Is Seidl's plan optimal for three particles with a Gaussian repulsion?

On a continuous line, the unit cells from x = 0 to 10 have constant densities ρ = A 0.8, B 0.55, C 0.4, D 0.3, E 0.25, F 0.2, G 0.15, H 0.15, J 0.1, K 0.1. Pairs at distance d repel with w = exp(−d²/16). V is the least mean repulsion of any plan, a joint distribution of the 3 positions with density ρ.

Bounds on V are rounded outwards (lower ones down, upper ones up), and percentages come from the printed numbers. Numbers after “at least” are rounded down, and those after “within” up, as is the constant κ.

With ∫xρ = 9.4 and ∫x²ρ = 50.000, the mean d² of a pair is at most (50.000 − 88.36/3) ≈ 20.55, which would need a fixed centre of mass. As w is falling and convex in d², V ≥ 0.830.

The running totals of ρ are 0.8, 1.35, 1.75, 2.05, 2.3, 2.5, 2.65, 2.8, 2.9, 3. Seidl's plan puts particles where they reach t, t + 1 and t + 2, for t uniform in (0, 1), moving linearly through
t | positions | repulsion, at the unrounded positions
0 | 0, 1.36, 3.83 | 1.972
0.05 | 0.06, 1.45, 4 | 1.932
0.3 | 0.38, 1.91, 5 | 1.676
0.35 | 0.44, 2, 5.25 | 1.610
0.5 | 0.63, 2.38, 6 | 1.430
0.65 | 0.81, 2.75, 7 | 1.206
0.75 | 0.94, 3, 7.67 | 1.082
0.8 | 1, 3.17, 8 | 1.025
0.9 | 1.18, 3.5, 9 | 0.888
1 | 1.36, 3.83, 10 | 0.785
Integrating over t gives V ≤ 1.400819. The plan would be optimal if w were convex in d, but w is concave below d ≈ 2.83. The tangent at d = 4.49 stays under w down to 0, and using it on that stretch makes w convex and gives V ≥ 1.272492. The two differ because neighbours come within 1.37.

A plan on cell centres becomes a continuous one, with the same distances, when all particles slide together across their cells. This one gives V ≤ 1.418:
probability | cells | d | repulsion, rounded
0.2 | ABE | 1, 4, 3 | 0.939 + 0.368 + 0.570 = 1.877
0.05 | ACE | 2, 4, 2 | 0.779 + 0.368 + 0.779 = 1.926
0.2 | ACF | 2, 5, 3 | 0.779 + 0.210 + 0.570 = 1.559
0.1 | ACH | 2, 7, 5 | 0.779 + 0.047 + 0.210 = 1.036
0.05 | ADD | 3, 3, 0 | 0.570 + 0.570 + 1.000 = 2.140
0.1 | ADJ | 3, 8, 5 | 0.570 + 0.018 + 0.210 = 0.798
0.1 | ADK | 3, 9, 6 | 0.570 + 0.006 + 0.105 = 0.681
0.15 | BBG | 0, 5, 5 | 1.000 + 0.210 + 0.210 = 1.420
0.05 | BCH | 1, 6, 5 | 0.939 + 0.105 + 0.210 = 1.254

For a lower bound, take any plan and round each coordinate up or down at random, independently and without bias, to a mesh of spacing h. That adds a variance of h²/6 on average, so if w″ ≤ κ the repulsion rises by at most κh²/6 for each pair, or κh²/2 in all. Here w″ peaks at d² = 24, and κ = 0.0558 suffices. Whatever the plan, each cell's weight goes equally to its ends, giving node occupations m. So for any potential u on the nodes, the rounded plan costs at least the mesh bound, Σmu + min(repulsion − Σu), minimized over all their configurations. For h = 1, with an optimal u rounded:
x = 0, 1, 2, 3, 4, 5, 6, 7, 8, 9, 10: m = 0.4, 0.675, 0.475, 0.35, 0.275, 0.225, 0.175, 0.15, 0.125, 0.1, 0.05; u = 1.146, 1.422, 1.519, 1.471, 1.329, 0.962, 0.646, 0.383, 0.212, 0.08, 0
Rounded down, Σmu is 3.4415 and the minimum is −2.0708, with particles at 1, 1 and 6.

Finer meshes, with upper bounds from sliding plans across cells of side h (the best of which stands for V in gap/V), give
h | nodes | mesh bound | κh²/2, rounded up | V ≥ | V ≤ | gap/V | time
1 | 11 | 1.370 | 0.028 | 1.342 | 1.418 | 5.5% | 0.01 s
1/2 | 21 | 1.3859 | 0.0070 | 1.3789 | 1.3965 | 1.3% | 0.01 s
1/4 | 41 | 1.3893 | 0.0018 | 1.3875 | 1.3920 | 0.32% | 0.02 s
1/8 | 81 | 1.39015 | 0.00044 | 1.38971 | 1.39081 | 0.079% | 0.07 s
1/16 | 161 | 1.390370 | 0.000109 | 1.390261 | 1.390526 | 0.019% | 0.4 s
1/32 | 321 | 1.390419 | 0.000028 | 1.390391 | 1.390460 | 0.0050% | 3 s

In the finest mesh plan, particles can coincide, and the centre of mass has variance 0.61, against 0.89 in Seidl's. A particle's mean distance to its nearest neighbour, by its cell, is (uncertified)
cell | A | B | C | D | E | F | G | H | J | K
Seidl's plan | 1.68 | 1.77 | 1.81 | 2.32 | 2.82 | 3.37 | 3.94 | 4.56 | 5.17 | 5.83
mesh plan | 2.06 | 0.87 | 1.90 | 1.48 | 2.20 | 3.75 | 4.69 | 4.80 | 5.41 | 6.05

The best of these bounds are 1.390391 ≤ V ≤ 1.390460, so Seidl's plan is too high by at least 0.74%. Changing the range in w = exp(−d²/s), and taking the better of the mesh h = 1/16 and the bounds from Seidl's plan:
s | V ≥ | V ≤ | Seidl's plan | which is
1 | 0.06011 | 0.06012 | 0.06012 | optimal, as the tangent at d = 1.13 leaves w unchanged at all its distances
6.25 | 0.75616 | 0.75663 | 0.75910 | too high by at least 0.32%
42.25 | 2.0553 | 2.0555 | 2.0972 | too high by at least 2.0%
144 | 2.6356 | 2.6358 | 2.6665 | too high by at least 1.1%